Levels of the one-dimensional well (2 − x²)e^(−x²), from integrals of the potential

On the whole line, H = −d²/dx² − g v(x), with v = (2 − x²)e^(−x²). Write its levels as −κ², with κ₁ > κ₂ > …. Bound κ₁ for g = 0.3, 1, 2.4, 4, 8 and 20, using only integrals of v and its derivatives. Relative errors are in brackets.

Bounds are rounded outwards (lower ones down, upper ones up). Percentages come from the printed numbers.

The Faddeev–Zakharov trace identities say that Σκ = I₁ + m₀, Σκ³ = I₃ − 3m₂, Σκ⁵ = I₅ + 5m₄ and Σκ⁷ = I₇ − 7m₆. The I are the Korteweg–de Vries integrals below, and mₙ = −∫₀^∞ kⁿ ln|t(k)| dk/π, where t is the transmission amplitude. Since |t| ≤ 1, the mₙ are moments of a positive measure, and dropping them gives bounds that alternate in direction.

Here v′ = (2x³ − 6x)e^(−x²) and v″ = (−6 + 18x² − 4x⁴)e^(−x²). Over the whole line, and enclosed in interval arithmetic,
∫v = 3√π/2 ≈ 2.658681
∫v² = 51√2 √π/32 ≈ 3.9949388
∫v³ = 463√3 √π/216 ≈ 6.580559
∫v⁴ = 52905√π/8192 ≈ 11.44674
∫v′² = 87√2 √π/32 ≈ 6.814896
∫vv′² = 745√3 √π/324 ≈ 7.0590592
∫v″² = 393√2 √π/32 ≈ 30.78453

I₁ = (1/4)∫gv ≈ 0.6646702g
I₃ = (3/16)∫g²v² ≈ 0.7490510g²
I₅ = (5/32)∫(g³v³ − g²v′²/2) ≈ 1.028212g³ − 0.5324137g²
I₇ = (35/256)∫(g⁴v⁴ − 2g³vv′² + g²v″²/5) ≈ 1.564984g⁴ − 1.930212g³ + 0.8417645g²

For g ≤ 2.4 there is exactly one level: I₁ > 0 requires one, a wall at x = 0 removes at most one, and a validated node count finds none on either side of it. So κ₁ lies above I₁ and I₅^(1/5) (if I₅ > 0), and below I₃^(1/3) and I₇^(1/7). Cauchy–Schwarz does better: m₂² ≤ m₀m₄ raises the lower bound, and m₄² ≤ m₂m₆ lowers the upper one. Errors are measured from the middle of the node count's interval.
- g = 0.3: the four integrals are about 0.199401, 0.0674146, −0.0201555 and 0.0363195. So κ₁ is above 0.199 (41%), and below 0.407 (21%) and 0.623 (85%). Cauchy–Schwarz leaves 0.262 (22%) to 0.369 (9.4%), and node counting gives 0.3373 < κ₁ < 0.3374.
- g = 1: the four integrals are about 0.664670, 0.749051, 0.495798 and 0.476537. So κ₁ is above 0.664 (25%) and 0.869 (1.7%), and below 0.909 (2.9%) and 0.900 (1.8%). Cauchy–Schwarz leaves 0.8748 (1.0%) to 0.8869 (0.36%), and node counting gives 0.88370 < κ₁ < 0.88371.
- g = 2.4: the four integrals are about 1.59521, 4.31453, 11.1473 and 30.0877. So κ₁ is above 1.595 (1.7%) and 1.6196 (0.22%), and below 1.6280 (0.30%) and 1.6263 (0.20%). Cauchy–Schwarz leaves 1.6213 (0.11%) to 1.62339 (0.016%), and node counting gives 1.623131 < κ₁ < 1.623132.

With any number of levels, κ₁³ ≤ I₃, κ₁⁷ ≤ I₇ and κ₁² ≥ I₅/I₃. If κ₁³ has to exceed I₃/2, then κ₁⁵ + (I₃ − κ₁³)^(5/3) ≥ I₅ is stronger.
- g = 4: the four integrals are about 2.65868, 11.9848, 57.2869 and 290.571. So κ₁ is below 2.289 (1.8%) and 2.24851 (0.039%), and above 2.186 (2.7%) and 2.2426 (0.22%). As I₁ exceeds the best upper bound, there are at least two levels. Node counting gives 2.247626 < κ₁ < 2.247627, and numerically κ ≈ 2.248 and 0.7486, whose cubes make up 98% of I₃.
- g = 8: the four integrals are about 5.31736, 47.9393, 492.370 and 5475.78. So κ₁ is below 3.64 (6.8%) and 3.421 (0.39%), and above 3.20 (6.1%) and 3.4039 (0.12%). As I₁ exceeds the best upper bound, there are at least two levels. Node counting gives 3.40782 < κ₁ < 3.40783, and numerically κ ≈ 3.408 and 2.017, whose cubes make up 99.7% of I₃.
- g = 20: the four integrals are about 13.2934, 299.620, 8012.73 and 235292. So κ₁ is below 6.70 (17%) and 5.86 (2.4%), and above 5.17 (9.7%). As I₁ exceeds twice the best upper bound, there are at least three levels. Node counting gives 5.723 < κ₁ < 5.724, and numerically κ ≈ 5.724, 4.405, 2.917 and 0.9317, whose cubes make up 99.7% of I₃.